Comparing four minima of two electrons on charges 1/2, 1/2, 1/2 and 1/3

Two electrons move in the continuum around fixed charges 1/2, 1/2, 1/2 and 1/3. In atomic units Ĥ has their kinetic energy and all Coulomb energies, including C/R among the centres. E(R) is the lowest level of the symmetry named:
(a) X(1), X(2), X(3) and X(4) lie on a line in that order, with spacing R, with charges (1/2, 1/2, 1/2, 1/3): ¹Σ⁺ (totally symmetric) of C∞v
(b) X(1), X(2), X(3) and X(4) lie on a line in that order, with spacing R, with charges (1/2, 1/2, 1/3, 1/2): ¹Σ⁺ (totally symmetric) of C∞v
(c) X(2), X(3) and X(4) form an equilateral triangle, at a distance R from X(1) at its centre, with charges (1/3, 1/2, 1/2, 1/2): ¹A₁′ of D3h
(d) X(1), X(2), X(3) and X(4) form a regular tetrahedron of edge R, with charges (1/2, 1/2, 1/2, 1/3): ¹A₁ of C3v
How do their minima over R compare?

Bounds are rounded outwards (lower ones down, upper ones up). Differences between minima and their percentages come from the printed bounds.

At sizes chosen from an uncertified scan of each curve, correlated Gaussians give upper bounds. Lower bounds come from Bazley's projection of the repulsion, or from Temple's inequality weighted by the inverse kinetic energy, with Bazley's bound on the next level of the same symmetry. Near each minimum:

curve | C | enclosures of E at sizes R
(a) | (1/6)/1 + 2·(1/4)/1 + (1/6)/2 + (1/4)/2 + (1/6)/3 ≈ 0.931 | [−0.4821834, −0.4821706] at 1.66, [−0.4822106, −0.4821973] at 1.68, [−0.4821867, −0.4821747] at 1.698
(b) | 2·(1/6)/1 + (1/4)/1 + (1/6)/2 + (1/4)/2 + (1/4)/3 = 0.875 | [−0.4667117, −0.4666991] at 1.6, [−0.4667354, −0.4667220] at 1.62, [−0.4667120, −0.4666995] at 1.637
(c) | 3·(1/6)/1 + 3·(1/4)/1.732 ≈ 0.933 | [−0.50630381, −0.50630127] at 1.508, [−0.50630905, −0.50630595] at 1.52, [−0.50630351, −0.50630089] at 1.524
(d) | 3·(1/6)/1 + 3·(1/4)/1 = 1.25 | [−0.541070736, −0.541070159] at 1.94, [−0.541072341, −0.541071670] at 1.95, [−0.541071010, −0.541070277] at 1.952

Scaling lengths by R turns R²Ĥ into a kinetic energy plus R times a fixed potential, so R²E is concave and lies above its chords. The chords through those sizes bound the minimum, and chords through further ones, which are not listed, show that E is higher in the rest of the range given. Where that range is open at one end or both, bounds without the electrons' repulsion cover what remains.

curve | sizes solved | range | R at the minimum | minimum | above (d)
(a) | 12 | all R | 1.66 to 1.698 | [−0.482218, −0.4821973] | [0.058853670, 0.05887787] (±0.021%)
(b) | 13 | all R | 1.6 to 1.637 | [−0.466744, −0.4667220] | [0.074327670, 0.07435317] (±0.017%)
(c) | 12 | all R | 1.508 to 1.524 | [−0.5063147, −0.50630595] | [0.034756970, 0.03476922] (±0.018%)
(d) | 13 | all R | 1.94 to 1.952 | [−0.54107517, −0.541071670] | —

The minima are ordered (d) < (c) < (a) < (b). At R = 1.95, (d) is at least 0.034756970 below each of the others anywhere in its range. Nothing is proved about other shapes.